How a Zeeman field on H polarizes the rest of HSeP

HSeP lies in the yz plane, with z pointing from Se to P and H on the +y side. It has Se–H = 1.52 Å, Se–P = 2.11 Å and ∠HSeP = 107°. Ĥ is the Coulomb Hamiltonian of 12 electrons (38 more are frozen) in 9 orbitals: 15a′² 16a′² 17a′² 18a′² 6a″² 19a′² of Hartree–Fock (RHF) in cc-pVDZ, and the 3 virtual combinations closest to the STO-3G space. Its rounded integrals define a finite-basis problem, not the continuum one. Energies are in Eh, with totals counted from E(RHF) = −2741.078 Eh. The Fock levels are 15a′ −0.973 (72% on Se), 16a′ −0.716 (60% on P), 17a′ −0.525 (53% on Se), 18a′ −0.427 (54% on Se), 6a″ −0.400 (85% on Se), 19a′ −0.303 (88% on P), 7a″ 0.082 (85% on P), 20a′ 0.290 (56% on P) and 21a′ 0.302 (49% on Se). Percentages are uncertified weights of orbitals on atoms and, below, of vectors in excitations i → a of the RHF determinant (only the largest are listed).

ψ is the lowest of 1316 ¹A′ states (in Cs), with energy E₀. Let O_b be the valence spin S_z on atom b, in Löwdin-orthogonalized projections of the valence STO-3G functions. Adding −εO_a to Ĥ, where a is H, changes ⟨O_b⟩ by εR_b to first order. Bound R_b, first when b is P. Bounds are rounded outwards. Widths are taken from the printed bounds; other table entries, intermediate steps and diagnostics use unrounded values.

As an exception, the self-response's ratio to the uncoupled one comes from the printed numbers. Its range is rounded outwards.

R_b = 2⟨f|K⁻¹|g⟩, where K = Ĥ − E₀, and f and g are O_aψ and O_bψ, both triplets. An untimed diagonalization, then verified, supplies ψ and the gap in K ⪰ Δ for each symmetry in which f has a part:
symmetry | states | lowest state | Δ | f consists of | ‖f‖ | ‖g‖ | ⟨f, g⟩
³A′ | 1680 | 89% 6a″ → 7a″ | 0.177 | 42% 17a′ → 21a′ and 15% 16a′ → 21a′ | 0.393 | 0.5036 | −0.0132

For any x and y, with residuals r = f − Kx and s = g − Ky, J = ⟨f, y⟩ + ⟨x, s⟩ is off by ⟨r|K⁻¹|s⟩. As ‖2K⁻¹ − 1/Δ‖ ≤ 1/Δ, R_b lies in 2J + (⟨r, s⟩ ± ‖r‖‖s‖)/Δ (Barnsley–Robinson). With x = y = 0 this is (−0.01318 ± 0.3930×0.5036)/0.177 ≈ [−1.20, 1.05]. Taking x = f/ω, with f's mean excitation energy ω = 0.402, and y likewise, gives −0.1178 + (−0.002588 ± 0.1528×0.3093)/0.177 ≈ [−0.40, 0.14]. Later rows make J stationary in larger spaces: the span of O_cψ over all atoms c, or excitations of the determinant. Widths are relative to the uncertified R_b = −0.135.
x and y | dimension | ms | 2J | centre shift | ± | R_b | relative width | R_a
x = y = 0 | 0 | 11 | 0 | −0.074 | 1.118 | [−1.20, 1.05] | 1670% | [0.00, 1.75]
x ∝ f, y ∝ g | 1 | 21 | −0.118 | −0.015 | 0.267 | [−0.40, 0.14] | 400% | [0.76, 1.04]
span of all O_cψ | 2 | 14 | −0.118 | −0.041 | 0.266 | [−0.43, 0.11] | 400% | [0.77, 1.04]
singles | 11 | 32 | −0.069 | −0.097 | 0.782 | [−0.95, 0.62] | 1160% | [0.69, 1.63]
up to doubles | 107 | 28 | −0.112 | −0.067 | 0.657 | [−0.84, 0.48] | 978% | [0.73, 1.63]
up to triples | 502 | 32 | −0.131 | −0.015 | 0.075 | [−0.23, −0.07] | 119% | [0.849, 0.942]
up to quadruples | 1147 | 80 | −0.134 | −0.004 | 0.0171 | [−0.156, −0.120] | 27% | [0.856, 0.881]
up to quintuples | 1590 | 140 | −0.134657 | −0.000154 | 0.000228 | [−0.13504, −0.13458] | 0.34% | [0.85807, 0.85869]

The 2 vectors made from the correlated ψ give an interval 2.4 times narrower than the 107 excitations of the determinant.

For all atoms, beside the uncertified sum over uncoupled RHF orbitals:
b | bonds from H | ⟨f, g⟩ | uncoupled | x ∝ f, y ∝ g | span of all O_cψ | up to quintuples | first of all the trial spaces to fix the sign
H | 0 | 0.1544 | 0.292 | [0.76, 1.04] | [0.77, 1.04] | [0.85807, 0.85869] | x ∝ f, y ∝ g
Se | 1 | −0.1413 | −0.255 | [−1.06, −0.50] | [−1.03, −0.46] | [−0.72380, −0.72334] | x ∝ f, y ∝ g
P | 2 | −0.0132 | −0.038 | [−0.40, 0.14] | [−0.43, 0.11] | [−0.13504, −0.13458] | up to triples

Alternation of the sign with the number of bonds provably fails at P. By the best bounds on R_a, the self-response is 2.93 to 2.95 times the uncoupled one.